Bounds on the magnetization curve of the spin-1 Heisenberg antiferromagnet on a 1/2-depleted face-centred cubic lattice, J = (1, 1/3, 1, 1)

Spins 1 sit on an infinite face-centred cubic lattice with 1/2 of its sites removed. Its 3D cell has four sites (A1, A2, B1, B2), and B1(−1,0,0) is B1 shifted by (−1,0,0) cells. Each cell's 13 bonds form four symmetry classes:
class 1, J₁ = 1: A1–B1, A1–B1(−1,0,0), A1–B2(0,−1,−1), A1–B2(1,−1,−1), A2–B1, A2–B1(−1,0,0), A2–B2, A2–B2(1,0,0) (making sheets)
class 2, J₂ = 1/3: B1–B1(1,0,0), B2–B2(1,0,0) (making chains)
class 3, J₃ = 1: A1–A1(1,0,0), A2–A2(1,0,0) (making chains)
class 4, J₄ = 1: A1–A2(0,−1,0) (making dimers)
H = Σ J Sᵢ·Sⱼ − h Σ Sᶻᵢ counts each bond once, with ħ = 1. Bound the ground-state energy per site e at every h ≥ 0, and the field h* at which all spins become polarized.

Decimal bounds and ranges are rounded outwards (lower ends down, upper ends up), the cone's coefficient of sin²θ up and its highest h down. Gaps and the trial energy's size come from the rounded bounds.

Let c₁, c₂, c₃, c₄ be the mean of ⟨S·S⟩ over each class, and m that of ⟨Sᶻ⟩, which by site letter is m = (1/2)m(A) + (1/2)m(B). Then e = 2c₁ + (1/6)c₂ + (1/2)c₃ + (1/4)c₄ − hm. A piece with total spin T has Tᶻ ≤ T, so any rising line under its levels, plotted against T, is an operator inequality in Tᶻ. Averaged over the piece's symmetry copies, it holds for these means in any state. S₁, S₂, … are a piece's spins as listed, and a sum of spins shares its letter with its quantum number.

The bond A1–B1 has levels −2, −1, 1 at T = 0, 1, 2, so c₁ ≥ max[−2, m(A) + m(B) − 2, 2m(A) + 2m(B) − 3].
The bond B1–B1(1,0,0) likewise gives c₂ ≥ max[−2, 2m(B) − 2, 4m(B) − 3].
The bond A1–A1(1,0,0) likewise gives c₃ ≥ max[−2, 2m(A) − 2, 4m(A) − 3].
The bond A1–A2(0,−1,0) likewise gives c₄ ≥ max[−2, 2m(A) − 2, 4m(A) − 3].
(a) On the triangle {A1, B1, A1(1,0,0)}, T = S₁+S₂+S₃ gives S₁·S₂ + S₁·S₃ + S₂·S₃ = (1/2)T(T+1) − 3. Its lowest level for each T is −3, −2, 0, 3 at T = 0, 1, 2, 3, and Tᶻ averages to 2m(A) + m(B). So
  2c₁ + c₃ ≥ max[−3, 2m(A) + m(B) − 3, 4m(A) + 2m(B) − 4, 6m(A) + 3m(B) − 6].
(b) The triangle {A1, B1, B1(−1,0,0)} has the levels of (a), and Tᶻ averages to m(A) + 2m(B). So
  2c₁ + c₂ ≥ max[−3, m(A) + 2m(B) − 3, 2m(A) + 4m(B) − 4, 3m(A) + 6m(B) − 6].
(c) On the bow tie {B1, A1, A1(1,0,0), A2, A2(1,0,0)}, K = S₂+S₃, L = S₄+S₅, M = K+L and T = S₁+M give 2S₁·M + S₄·S₅ + S₂·S₃ = T(T+1) − M(M+1) + (1/2)L(L+1) + (1/2)K(K+1) − 6. Its lowest level for each T is −7, −8, −8, −8, 0, 10 at T = 0, 1, 2, 3, 4, 5, and Tᶻ averages to 4m(A) + m(B). So
  8c₁ + 2c₃ ≥ max[−8, 32m(A) + 8m(B) − 32, 40m(A) + 10m(B) − 40].

Minimizing e under these, with c₁ ≤ 1, c₂ ≤ 1, c₃ ≤ 1, c₄ ≤ 1, |m(A)| ≤ 1 and |m(B)| ≤ 1, gives a broken line:
h | optimal c₁, c₂, c₃, c₄ | optimal m(A), m(B) | e ≥
0 to 1 | −1/2, −2, −2, −2 | 0, 0 | −17/6
1 to 5/3 | −3/4, −1/2, −1, −2 | 0, 1/2 | −31/12 − (1/4)h
5/3 to 5 | −9/10, 1, −2/5, −2 | 0, 4/5 | −7/3 − (2/5)h
5 to 8 | −1/2, 1, −1, −2 | 0, 1 | −11/6 − (1/2)h
8 to 11 | 1/4, 1, −1/2, −1 | 1/2, 1 | 1/6 − (3/4)h
above 11 | 1, 1, 1, 1 | 1, 1 | 35/12 − h
As e is concave in h, and its slope is at least −1, only the corners need proof, each by a positive combination of the inequalities. For example:
  h = 0: e = (1/4)c₄ + (1/6)(2c₁ + c₃) + (1/6)(2c₁ + c₂) + (1/3)(4c₁ + c₃) ≥ −1/2 − 1/2 − 1/2 − 4/3 = −17/6
  h = 5: e = (1/3)(−c₂) + (1/4)(c₄ − 2m(A)) + (1/2)(2c₁ + c₃ − 2m(A) − m(B)) + (1/2)(2c₁ + c₂ − 2m(A) − 4m(B)) ≥ −1/3 − 1/2 − 3/2 − 2 = −13/3
  h = 11: e = (−m(B)) + (1/3)(−c₂) + (1/4)(c₄ − 4m(A)) + (1/2)(2c₁ + c₃ − 6m(A) − 3m(B)) + (1/2)(2c₁ + c₂ − 3m(A) − 6m(B)) ≥ −1 − 1/3 − 3/4 − 3 − 3 = −97/12

Trial states give upper bounds. In the cone state the spins have azimuth 0° at A1, 0° at A2, 135° at B1, 225° at B2, advancing by 270°, 180° and 180° per cell along the axes, and one polar angle θ. So e ≤ −1.6642 sin²θ + (35/12) cos²θ − h cos θ, which is least at cos θ ≈ 0.1091 h, up to 1.
State 1 has all spins up: c₁ = 1, c₂ = 1, c₃ = 1, c₄ = 1 and m = 1, so e ≤ 35/12 − h.

The pieces are added one at a time below. Gaps are relative to 1.664, the size of the trial energy at h = 0. The last column is what the inequalities allow once e is at most the trial energy, before that is rounded.
h | e ≥ from bonds | with (a) | with (b) | with (c) | e ≤ | gap | m over its saturated value
0 | −5.834 | −4.334 | −3.834 | −2.834 | −1.664 (cone) | 70% | ≤ 0.53
2 | −5.834 | −4.334 | −3.834 | −3.134 | −1.882 (cone) | 75% | ≤ 0.66
4 | −5.834 | −4.417 | −4.084 | −3.934 | −2.537 (cone) | 84% | ≤ 0.80
6 | −6.334 | −5.334 | −4.834 | −4.834 | −3.628 (cone) | 72% | 0.15 to 0.90
8 | −7.334 | −6.334 | −5.834 | −5.834 | −5.156 (cone) | 41% | 0.34 to 0.98
10 | −8.334 | −7.584 | −7.334 | −7.334 | −7.083 (state 1) | 15% | 0.62 to 1.00

Above h = 11 the lower bound equals the polarized state's energy, so h* ≤ 11. The cone is lower than that state up to h = 9.161. Small tilts εu, with u = 1, −1, 0, 0 on A1, A2, B1, B2 and reversed with each step along the first axis, do better. As Σ(uᵢ − uⱼ)² is 8, 0, 8 and 4 by class, they change a cell's energy by ε²/2 times hΣSᵢuᵢ² − ΣJSᵢSⱼ(uᵢ − uⱼ)² = 2h − 20, which is negative for h < 10. So 10.000 ≤ h* ≤ 11.000.